Energy bounds for the spin-½ transverse-field Ising chain with bonds from the substitution A → ABB, B → AA

An infinite chain has spins Sₙ of length ½ (ħ = 1). A bond of type A adds −0.5 SˣₙSˣₙ₊₁ to H, and one of type B adds −SˣₙSˣₙ₊₁. Each site adds −0.25 Sᶻₙ. The letters are those of the infinite word that A → ABB, B → AA generates. Bound the ground-state energy per site, e.

Bounds are rounded outwards (lower ones down, upper ones up). Gaps come from the printed bounds.

The word begins ABBAAAAABBABBABBABBABBAA. The letter counts transform by [[1, 2], [2, 0]], with leading eigenvalue (1 + √17)/2, so A and B have frequencies (−3 + √17)/2 and (5 − √17)/2. Counting longer words in the substituted ones gives theirs likewise. Share each term equally among the windows of three spins that hold it. H is the sum of the windows' operators, so e is at least the mean of their lowest levels.

bonds | frequency | operator | lowest level
AA | (−11 + 3√17)/4 | −0.25 Sˣ₁Sˣ₂ − 0.25 Sˣ₂Sˣ₃ − (1/12) Sᶻ₁ − (1/12) Sᶻ₂ − (1/12) Sᶻ₃ | −0.1698
AB | (5 − √17)/4 | −0.25 Sˣ₁Sˣ₂ − 0.5 Sˣ₂Sˣ₃ − (1/12) Sᶻ₁ − (1/12) Sᶻ₂ − (1/12) Sᶻ₃ | −0.2192
BA | (5 − √17)/4 | −0.5 Sˣ₁Sˣ₂ − 0.25 Sˣ₂Sˣ₃ − (1/12) Sᶻ₁ − (1/12) Sᶻ₂ − (1/12) Sᶻ₃ | −0.2192
BB | (5 − √17)/4 | −0.5 Sˣ₁Sˣ₂ − 0.5 Sˣ₂Sˣ₃ − (1/12) Sᶻ₁ − (1/12) Sᶻ₂ − (1/12) Sᶻ₃ | −0.2715

So e ≥ −0.2138.

On four spins equal shares give −0.2107. Shares may depend on the word, if they still add up along the chain. These optimized and rounded ones do better:

bonds | frequency | operator | lowest level
AAA | (−33 + 9√17)/16 | −0.12 Sˣ₁Sˣ₂ − 0.26 Sˣ₂Sˣ₃ − 0.12 Sˣ₃Sˣ₄ − 0.02 Sᶻ₁ − 0.1 Sᶻ₂ − 0.12 Sᶻ₃ − 0.01 Sᶻ₄ | −0.1635
AAB | (−11 + 3√17)/16 | −0.12 Sˣ₁Sˣ₂ − 0.34 Sˣ₂Sˣ₃ − 0.26 Sˣ₃Sˣ₄ − 0.02 Sᶻ₁ − 0.12 Sᶻ₂ − 0.1 Sᶻ₃ − 0.03 Sᶻ₄ | −0.2108
ABB | (5 − √17)/4 | −0.04 Sˣ₁Sˣ₂ − 0.4 Sˣ₂Sˣ₃ − 0.34 Sˣ₃Sˣ₄ − 0.08 Sᶻ₂ − 0.1 Sᶻ₃ − 0.05 Sᶻ₄ | −0.2143
BAA | (−11 + 3√17)/16 | −0.26 Sˣ₁Sˣ₂ − 0.34 Sˣ₂Sˣ₃ − 0.12 Sˣ₃Sˣ₄ − 0.02 Sᶻ₁ − 0.1 Sᶻ₂ − 0.12 Sᶻ₃ − 0.01 Sᶻ₄ | −0.2066
BAB | (31 − 7√17)/16 | −0.26 Sˣ₁Sˣ₂ − 0.42 Sˣ₂Sˣ₃ − 0.26 Sˣ₃Sˣ₄ − 0.02 Sᶻ₁ − 0.12 Sᶻ₂ − 0.1 Sᶻ₃ − 0.03 Sᶻ₄ | −0.2569
BBA | (5 − √17)/4 | −0.34 Sˣ₁Sˣ₂ − 0.4 Sˣ₂Sˣ₃ − 0.04 Sˣ₃Sˣ₄ − 0.06 Sᶻ₁ − 0.1 Sᶻ₂ − 0.08 Sᶻ₃ − 0.01 Sᶻ₄ | −0.2197

So e ≥ −0.2072.

From above, cut the chain into blocks in symmetrized ground states, so that cut bonds average to zero. For example, open blocks have ground energies −0.280 for A, −0.354 for B, −0.595 for AAA, −0.675 for AAB, −0.766 for ABB and −0.757 for BAB. Optimized cuts give e ≤ −0.155 for blocks of up to 2 spins, −0.183 for 4, −0.190 for 6, −0.192 for 8, −0.1957 for 10, −0.1967 for 12 and −0.1978 for 14. With up to six, the main blocks are BBABB (40% of the spins), ABBAA (12%) and AABBA (12%). After 7 substitutions A and B become blocks of 803 and 622 spins that tile the chain with the frequencies of A and B. On them, matrix-product states of bond dimension 16 have energies of at most −164.63 and −125.46, so the mean energy over the mean length gives e ≤ −0.2037.

In the optimized lower bounds below, each window may pass to the next any operator on their common spins, which can beat the shares printed above. A gap is the distance to −0.2037, as a fraction of |e| ≈ 0.2037.

spins | words | equal shares | gap | optimized | gap | time
3 | 4 | −0.2138 | 5.0% | −0.2104 | 3.3% | 0.1 s
4 | 6 | −0.2107 | 3.4% | −0.20671 | 1.5% | 0.2 s
5 | 8 | −0.2091 | 2.7% | −0.2054 | 0.83% | 0.6 s
6 | 10 | −0.2081 | 2.2% | −0.2049 | 0.59% | 2 s

Hence −0.2049 ≤ e ≤ −0.2037. The lower bound comes from the optimized windows of six spins in this table, by a separate certificate that is not printed.